Ground state of a quantum tree with three Dirichlet ends

The wires are BC, DE, DF, BO of length 2; FG, FO of length 3; AB, CD, CO of length 6. On each, the Hamiltonian is −d²/dx². At an end marked O, ψ = 0. At the vertices A to G, ψ is continuous and its outgoing slopes add up to zero. Bound the lowest level λ₁.

Bounds are rounded outwards (lower ones down, upper ones up), and the tabulated energies are rounded up. Gaps come from the printed bounds.

The total length is 32, and cutting AB, DE or FG would isolate a part from O, so rearrangement onto an interval with one free end gives λ₁ ≥ π²/4096 ≥ 0.00240.

The torsion function w solves −w″ = 1. Its vertex values, named after the vertices, obey Σ(own − neighbour's)/ℓ = Σℓ/2, summed over a vertex's wires, of lengths ℓ:

A − B = 18
−A + 7B − 3C = 30
−3B + 5C − D = 42
−C + 7D − 3E − 3F = 30
−D + E = 2
−3D + 7F − 2G = 24
−2F + 2G = 9

So (A, B, C, D, E, F, G) = (82, 46, 60, 78, 82, 60, 69)/2.

wire | ℓ | w, with x from the first end | maximum | ∫w | ∫w²
AB | 6 | 41 − x²/2 | 41 at A | 210 | 7523
BC | 2 | 23 + 9x/2 − x²/2 | 30 at C | 161/3 | 1448
CD | 6 | 30 + 9x/2 − x²/2 | 321/8 at x = 9/2 | 225 | 8489
DE | 2 | 39 + 2x − x²/2 | 41 at E | 242/3 | 3254
DF | 2 | 39 − 7x/2 − x²/2 | 39 at D | 209/3 | 2440
FG | 3 | 30 + 3x − x²/2 | 69/2 at G | 99 | 3272
BO | 2 | 23 − 21x/2 − x²/2 | 23 at B | 71/3 | 368
CO | 6 | 30 − 2x − x²/2 | 30 at C | 108 | 2405
FO | 3 | 30 − 17x/2 − x²/2 | 30 at F | 189/4 | 970

For a positive function, the least value of −w″/w is a lower bound (Barta), so λ₁ ≥ 1/max w ≥ 0.02439. As a trial state, w gives λ₁ ≤ ∫w/∫w² ≈ 916.9/30169, at most 0.03040.

Grounding one more vertex (ψ = 0 there) gives a lowest level of at most λ₂. The new torsion function peaks at 38.55 for A, 341/10 for B, 301/11 for C, 248/7 for D, 37.42 for E, 488/13 for F and 39.26 for G. With C grounded it has A = 26, B = 8, D = 279/11, E = 301/11, F = 240/11, G = 579/22 and peaks at E, so Barta gives λ₂ ≥ 0.0365.

The energy of w is 916.9/30169 ≈ 0.03039, and its variance is 32/30169 − 0.03039² ≈ 0.000137. Temple's bound is 0.03039 − 0.000137/(0.0365 − 0.03039), so λ₁ ≥ 0.00796, no better than Barta's 0.02439. Each further step solves −v″ = w and replaces w by v. The table gives its energy and variance, and Temple's bound both with λ₂ ≥ 0.0365 and with λ₂ ≥ 0.0476, which an exact count of levels proves.

step | upper | variance | lower, with 0.0365 | with 0.0476 | smaller gap/upper | time so far
1 | 0.0303923 | 0.000137 | 0.00796 | 0.02243 | 26% | <1 ms
2 | 0.030029 | 1.467×10⁻⁶ | 0.029802 | 0.029945 | 0.28% | 2 ms
3 | 0.0300169 | 6.64×10⁻⁸ | 0.0300066 | 0.0300131 | 0.013% | 3 ms
4 | 0.03001612 | 5.56×10⁻⁹ | 0.03001526 | 0.03001580 | 0.0011% | 4 ms